Stability against breakup of α π⁻ π⁻ μ⁻

Four point charges move in continuous three-dimensional space, with H = Σ pᵢ²/2mᵢ + Σᵢ<ⱼ qᵢqⱼ/rᵢⱼ and ħ = 1. Particles 1 to 4 are α, π⁻, π⁻, μ⁻, with charges +2, −1, −1, −1 and masses 35.28, 1.321, 1.321, 1 in muon masses, so that energies are in muonic hartree. Only Coulomb forces act, and nothing decays. E is the bottom of the spectrum, at zero total momentum, with identical particles symmetric in space. Labels such as 12 name groups of particles. Is there a bound state, and by how much?

All bounds are rounded outwards (lower ones down, upper ones up). Percentages come from the printed numbers and, except the first trial function's, are rounded down.

By the HVZ theorem the continuum starts at the lowest breakup into two fragments. A trial energy proves binding only against lower bounds on those. A fragment with no attraction counts as 0, and a pair with attraction −g/r and ν = 1/mᵢ + 1/mⱼ has −g²/(2ν). Triples are bounded below by a verified local energy (Barta) or by their pairs. Upper bounds come from Gaussians or from their own breakups. Rounded outwards:
12 (α π⁻), 13: g = 2, ν = 1/35.28 + 1/1.321, energy [−2.5467, −2.5466]
14 (α μ⁻): g = 2, ν = 1/35.28 + 1, energy [−1.9449, −1.9448]
123 (α π⁻ π⁻): [−3.7003, −3.6908], at least 44% below its pair 12
124 (α π⁻ μ⁻), 134: [−3.2975, −3.2916], at least 29% below its pair 12

The breakups, up to symmetry, are:
fragments | their charges | energy
123 + 4 | 0, −1 | [−3.7003, −3.6908]
124 + 3 | 0, −1 | [−3.2975, −3.2916]
12 + 34 | +1, −2 | [−2.5467, −2.5466]
14 + 23 | +1, −2 | [−1.9449, −1.9448]
234 + 1 | −3, +2 | 0
The lowest is 123 + 4.

A first trial function is exp(−Σ aᵢⱼrᵢⱼ²), with a₁₂ = a₁₃ = 1.2, a₁₄ = 0.0072 and the rest zero. Its kinetic energy is (3/2)Σaν ≈ (3/2)(2 × 1.2 × 0.7853 + 0.0072 × 1.028) ≈ 2.84. Each ⟨1/r⟩ is √(8/(πΩ)), where Ω is the pair's resistance in a network of conductances aᵢⱼ: Ω₁₂ = Ω₁₃ = 0.8333, Ω₁₄ = 138.9, Ω₂₃ = 1.667, Ω₂₄ = Ω₃₄ = 139.7. The potential energy is −4 × 1.748 − 2 × 0.1354 + 1.236 + 2 × 0.1350 ≈ −5.76. The total, about −2.92, is 21% short of −3.7003.

Sums of such Gaussians, symmetrized and with every aᵢⱼ locally optimized as a random search adds terms, under a growing cap on their widths, give in ball arithmetic the upper bounds U. Margins are relative, and rounded down.
Gaussians | U | margin below −3.7003 | below −3.6908 (no proof) | seconds
1 | −3.25 | −12.2% | −12.0% | 0.07
3 | −3.63 | −1.90% | −1.65% | 0.3
8 | −3.67 | −0.819% | −0.564% | 0.8
20 | −3.6880 | −0.333% | −0.0759% | 1.7
60 | −3.6913 | −0.244% | 0.0135% | 3.4
200 | −3.6921 | −0.222% | 0.0352% | 14

The best U is 0.0013 below the fragments' own upper bound, but two upper bounds prove nothing. Binding stays unproved until 123 + 4 can be shown to lie above −3.6921. A separate splitting of H into triples gives E ≥ −3.813, so the binding energy is at most 0.123.

In the last trial state (⟨1/r⟩ is rounded so as to raise the energy, and ⟨r⟩ is uncertified):
pairs | qᵢqⱼ | ⟨1/r⟩ | ⟨r⟩ | ⟨r⟩ of the pair alone
12, 13 | −2 | 2.1132 | 0.753 | 0.589
14 | −2 | 0.30399 | 10.1 | 0.771
23 | +1 | 1.1811 | 1.15 | –
24, 34 | +1 | 0.24776 | 10.2 | –